Thermal magnetization of the spin-½ transverse-field Ising antiferromagnet on the NbO net at T = 6

The infinite NbO net has sites A, B and C in each cell (x,y,z). The bonds are A–B, A–B(−1,−1,0), A–C, A–C(−1,0,−1), B–C(0,1,0), B–C(0,0,−1) and their translates, where a bare letter means cell 0. Each site has Pauli matrices X, Y, Z, and H is the sum of XᵢXⱼ over bonds and −2 Zᵢ over sites. Bound ⟨Z₁⟩, where spin 1 is on A, in any equilibrium state at temperature T = 6 that has all of H's symmetries.

Bounds are rounded outwards (lower ones down, upper ones up), unless marked "about". Gaps come from the printed numbers.

In equilibrium no local operator a can lower the free energy, which gives the energy–entropy balance ⟨a†[H,a]⟩/T ≥ ⟨a†a⟩ ln(⟨a†a⟩/⟨aa†⟩). The right side is convex, and so at least its tangent (1 + t)⟨a†a⟩ − c⟨aa†⟩ whenever c ≥ eᵗ.

Number the nearby sites 2 = B, 3 = B(−1,−1,0), 4 = C, 5 = C(−1,0,−1), 6 = A(1,1,0), 7 = C(0,1,0), 8 = C(0,0,−1). Then [H, X₁] = −4iY₁ and [H, Z₁] = −2iY₁X₂ − 2iY₁X₃ − 2iY₁X₄ − 2iY₁X₅, and so on. Symmetry, with complex conjugation, reduces the averages needed below to m₁ = ⟨Z₁⟩, m₂ = ⟨X₁X₂⟩, m₃ = ⟨Y₁Y₂⟩, m₄ = ⟨Z₁Z₂⟩, m₅ = ⟨X₂X₃⟩, m₆ = ⟨X₂X₄⟩, m₇ = ⟨Z₁X₂X₃⟩ and m₈ = ⟨Z₁X₂X₄⟩. Each inequality is scaled to whole numbers.

For a lower bound:
a = X₁X₂ + Y₁Y₂ − Z₁Z₂ has ⟨a†a⟩ = 3 + 2m₂ + 2m₃ − 2m₄, ⟨aa†⟩ = 3 + 2m₂ + 2m₃ − 2m₄ and ⟨a†[H,a]⟩ = −24m₂ − 8m₅ − 16m₆, and with t = 0, c = 1 gives −3m₂ − m₅ − 2m₆ ≥ 0.
a = X₂ + iY₂ − X₁Z₂ has ⟨a†a⟩ = 3 − 2m₁ − 2m₂, ⟨aa†⟩ = 3 + 2m₁ + 2m₂ and ⟨a†[H,a]⟩ = −4 + 10m₁ − 12m₂ + 4m₃ + 4m₅ + 8m₆ − 2m₇ − 4m₈, and with t = 1/4, c = 9/7 gives −47 + 566m₁ + 258m₂ + 56m₃ + 56m₅ + 112m₆ − 28m₇ − 56m₈ ≥ 0.
a = X₂ + iY₂ + X₁ + iY₁ has ⟨a†a⟩ = 4 − 4m₁ + 2m₂ + 2m₃, ⟨aa†⟩ = 4 + 4m₁ + 2m₂ + 2m₃ and ⟨a†[H,a]⟩ = −16 + 12m₁ − 24m₂ − 8m₃ + 4m₄ − 4m₇ − 8m₈, and with t = −1/4, c = 11/14 gives −106 + 342m₁ − 165m₂ − 53m₃ + 28m₄ − 28m₇ − 56m₈ ≥ 0.
a = X₂ + iY₂ − X₁ − iY₁ has ⟨a†a⟩ = 4 − 4m₁ − 2m₂ − 2m₃, ⟨aa†⟩ = 4 + 4m₁ − 2m₂ − 2m₃ and ⟨a†[H,a]⟩ = −16 + 20m₁ − 8m₂ + 8m₃ − 4m₄ + 4m₇ + 8m₈, and with t = −1/4, c = 11/14 gives −106 + 398m₁ − 59m₂ + 53m₃ − 28m₄ + 28m₇ + 56m₈ ≥ 0.
Stationarity, ⟨[H, X₁Y₂]⟩ = 0, gives m₁ + 2m₂ − 2m₃ + m₇ + 2m₈ = 0.
Added with weights 162, 3, 2, 2, 81, these make −565 + 3259m₁ + 2m₂ + 6m₃ + 6m₅ + 12m₆ − 3m₇ − 6m₈ ≥ 0. As no m exceeds 1 in size, m₁ ≥ 530/3259, about 0.163.

For an upper bound:
a = X₂ − iY₂ has ⟨a†a⟩ = 2 + 2m₁, ⟨aa†⟩ = 2 − 2m₁ and ⟨a†[H,a]⟩ = 8 + 8m₁ − 8m₂, and with t = 1, c = 11/4 gives 17 − 49m₁ − 8m₂ ≥ 0.
As no m exceeds 1 in size, m₁ ≤ 25/49, about 0.510.

Imposing this for every a on k connected sites, at 12 equally spaced t up to ±1.1, with stationarity and positive density matrices on k + 1 sites, is a semidefinite program. Gaps are relative to the last interval's midpoint, 0.305.
k | shapes of k sites | unknown averages | m₁ ≥ | m₁ ≤ | gap | time
1 | 1 | 4 | 0.153 | 0.459 | 100% | 0.08 s
2 | 1 | 20 | 0.244 | 0.355 | 36% | 0.2 s
3 | 2 | 128 | 0.262 | 0.348 | 28% | 2 s

At k = 3, the range is [−0.956, 0.956] without the balance inequalities, [0.262, 0.690] with only the negative t, [0.209, 0.348] with only the positive t, and [0.260, 0.349] with four t up to ±0.9. Leaving out stationarity gives [0.255, 0.352]. At other temperatures, with the t spaced to suit, it is [0.080, 0.086] at T = 24, [0.152, 0.174] at T = 12, [0.377, 0.613] at T = 3 and [0.441, 0.863] at T = 3/2.